Barta's bound for the Heisenberg model on a tube of 5 stacked squares

For 20 spins 1/2, H = Σ Sᵢ·Sⱼ over 36 bonds: 1–2, 1–4, 1–5, 2–3, 2–6, 3–4, 3–7, 4–8, 5–6, 5–8, 5–9, 6–7, 6–10, 7–8, 7–11, 8–12, 9–10, 9–12, 9–13, 10–11, 10–14, 11–12, 11–15, 12–16, 13–14, 13–16, 13–17, 14–15, 14–18, 15–16, 15–19, 16–20, 17–18, 17–20, 18–19, 19–20. Bound the lowest energy E with total Sᶻ = 0, and the step from E to the lowest energy with Sᶻ = 1.

Bounds are rounded outwards (lower ones down, upper ones up) unless marked “about”. Errors and the step's range come from the printed bounds.

Rotating the sublattice {1,3,6,8,9,11,14,16,17,19} by π about z (Marshall) makes every exchange element −1/2, so E ≥ min Hψ/ψ for any ψ > 0 on the 184,756 configurations with 10 spins down. By Lieb–Mattis the ground state has spin (10 − 10)/2 = 0, so E is its energy. If a counts antiparallel bonds, ψ = 1 has Hψ/ψ = 9 − a. As a is at most 36 and averages 36×2×10×10/(20×19) = 360/19, −27 ≤ E ≤ −9.947.

Take ψ = tᵃ with t = 1.26. Exchanging an antiparallel bond's spins adds −½t^(the change in a) to the diagonal energy. The worst configuration at 15 of the 27 values of a:
a | configurations | down spins of the worst | Hψ/ψ
36 | 2 | {1,3,6,8,9,11,14,16,17,19} | −9 − ½(8t⁻⁴ + 8t⁻⁵ + 20t⁻⁶) ≥ −14.346
31 | 16 | {1,3,6,8,9,11,14,15,16,17} | −6.5 − ½(t⁵ + 2t⁻¹ + 2t⁻² + 11t⁻⁴ + 5t⁻⁵ + 10t⁻⁶) ≥ −13.731
29 | 128 | {2,4,5,7,10,12,14,15,16,17} | −5.5 − ½(t³ + 2t + 2 + 5t⁻² + t⁻³ + 9t⁻⁴ + 4t⁻⁵ + 5t⁻⁶) ≥ −13.625
27 | 544 | {2,4,5,7,9,11,14,15,16,17} | −4.5 − ½(t⁵ + 2 + 2t⁻¹ + 10t⁻² + 4t⁻³ + 7t⁻⁴ + t⁻⁵) ≥ −13.577
25 | 2544 | {1,3,6,8,10,12,14,15,16,17} | −3.5 − ½(t³ + 2t² + 2t + 5 + 6t⁻² + 5t⁻³ + 4t⁻⁴) ≥ −13.781
23 | 8624 | {2,4,5,7,11,13…17} | −2.5 − ½(t⁵ + t⁴ + 4t² + 2t + 2 + 3t⁻² + 3t⁻³ + 6t⁻⁴ + t⁻⁵) ≥ −13.826
21 | 19,616 | {2,4,6,8,10,12,14,15,16,17} | −1.5 − ½(t³ + 6t² + 2t + 9 + 2t⁻² + t⁻³) ≥ −13.903
20 | 23,802 | {1,3,5,7,9,11,13,15,17,19} | −1 − ½(12t² + 8) ≥ −14.526
19 | 26,896 | {2,4,6,7,8,13…17} | −0.5 − ½(t⁶ + t³ + 8t² + 2t + 4 + t⁻¹ + 2t⁻²) ≥ −14.139
17 | 20,736 | {1,4,6,7,10,11,13,14,15,17} | 0.5 − ½(t⁶ + t⁴ + 2t³ + 6t² + 4t + 3) ≥ −13.545
15 | 9936 | {2,3,6,7,11,13…17} | 1.5 − ½(2t⁶ + t⁵ + 3t⁴ + 2t² + 2t + 5) ≥ −13.218
13 | 2768 | {2,3,6,7,10,11,13,14,15,17} | 2.5 − ½(3t⁶ + 3t⁴ + 2t³ + 4t² + 1) ≥ −12.959
11 | 336 | {1,5,9…16} | 3.5 − ½(t⁶ + 4t⁵ + 2t⁴ + 4t²) ≥ −10.549
9 | 80 | {1,2,3,5,6,7,9,10,11,12} | 4.5 − ½(3t⁶ + t⁴ + 4t² + 1) ≥ −6.438
6 | 8 | {1…10} | 6 − ½(4t⁴ + 2t²) ≥ −0.629
The other values of a give at least −14.404, so E ≥ −14.526. Raising t worsens the row a = 20, and lowering it a = 36. Numerically, those values of a hold 3.5% and 8.2% of the true state's weight.

For comparison, H is the sum of the stars of 3 and 4 bonds around {1,3,6,8,9,11,14,16,17,19}, with the minima −(3 + 2)/4 and −(4 + 2)/4, so E ≥ −4×1.25 − 6×1.5 = −14.

The eigenvector certifies −12.99578 ≤ E ≤ −12.99577. Barta's and Rayleigh's bounds, each optimized, with parameters counted after symmetry and errors relative to that upper end:
  tᵃ (1 parameter, 0.4 s): −14.453 (11%) and −12.508 (3.8%)
  a factor per bond (5 parameters, 0.5 s): −14.183 (9.1%) and −12.569 (3.3%)
  + pairs at distance 2 (12 parameters, 0.8 s): −14.088 (8.4%) and −12.718 (2.1%)
  + all pairs (21 parameters, 1 s): −13.755 (5.8%) and −12.879 (0.90%)
Rayleigh's best t is about 1.342, and at its unrounded value Barta's bound is about −20.0.

With 9 spins down, such functions give [−13.212, −12.416]. So by them alone the singlet–triplet gap lies between −13.212 + 12.879 = −0.333 and −12.416 + 13.755 = 1.339, which doesn't even show its sign. That sector's eigenvector certifies [−12.47997, −12.47996], and the two eigenvectors narrow the difference to [0.5158, 0.51582].